An entropy bound for a polygonal well

(a) A particle in the plane has H = −∇² + N² (ħ²/2m = 1), where N = max[|−2x − y|, |2x − 3y|]. Enclose its lowest energy E₀.
(b) As in (a), with N = max[|2x − 3y|, |3x − y|, |2x + y|].

Bounds are rounded outwards (lower ones down, upper ones up). Percentage gaps come from the rounded numbers as printed.

(a) Cut the polygon N ≤ 1 into triangles from the origin, which come in opposite pairs. Half of the polygon's sides are
  −2x − y = 1 from (−1/2, 0) to (−1/4, −1/2): area 1/8, |∇N|² = 5
  2x − 3y = 1 from (−1/4, −1/2) to (1/2, 0): area 1/8, |∇N|² = 13
So its area is A = 2(1/8 + 1/8) = 1/2, and |∇N|² has the mean μ = 2(5/8 + 13/8)/(1/2) = 9.

The logarithmic Sobolev inequality and Gibbs's principle give βE₀ ≥ 2 + ln(πβ/Z) for every β > 0, where Z = ∫exp(−βN²) = A/β. The best β makes the right side 2. The logarithmic Sobolev bound is E₀ ≥ 2√(π/A) = 2√(2π) = 2√2·√π > 5.01.

A maximum exceeds an average, so N² ≥ (1/4)(−2x − y)² + (3/4)(2x − 3y)² = 4x² − 8xy + 7y². With that oscillator's matrix M, E₀ ≥ √(tr M + 2√det M) = √(11 + 2√12) = √(11 + 4√3) > 4.23, which is worse.

The state exp(−aN²/2) has the energy μa + 1/a. The best width of the trial state gives E₀ ≤ 2√μ = 2√9 = 6.

So 5.01 ≤ E₀ ≤ 6.00, a gap of 17% of the upper bound. A grid gives about 5.28 (uncertified).

(b) Half of the polygon's sides are
  2x − 3y = 1 from (−1/4, −1/2) to (2/7, −1/7): area 5/56, |∇N|² = 13
  3x − y = 1 from (2/7, −1/7) to (2/5, 1/5): area 2/35, |∇N|² = 10
  2x + y = 1 from (2/5, 1/5) to (1/4, 1/2): area 3/40, |∇N|² = 5
So its area is A = 2(5/56 + 2/35 + 3/40) = 31/70, and |∇N|² has the mean μ = 2(65/56 + 4/7 + 3/8)/(31/70) = 295/31.

The logarithmic Sobolev bound is E₀ ≥ 2√(π/A) = 2√(70π/31) = 2√2170·√π/31 > 5.32.

A maximum exceeds an average, so N² ≥ (1/2)(2x − 3y)² + (1/2)(3x − y)² = 13x²/2 − 9xy + 5y². With that oscillator's matrix M, E₀ ≥ √(tr M + 2√det M) = √(23/2 + 2√(49/4)) = √74/2 > 4.30, which is worse.

The best width of the trial state gives E₀ ≤ 2√μ = 2√(295/31) = 2√9145/31 < 6.17.

So 5.32 ≤ E₀ ≤ 6.17, a gap of 14% of the upper bound. A grid gives about 5.59 (uncertified).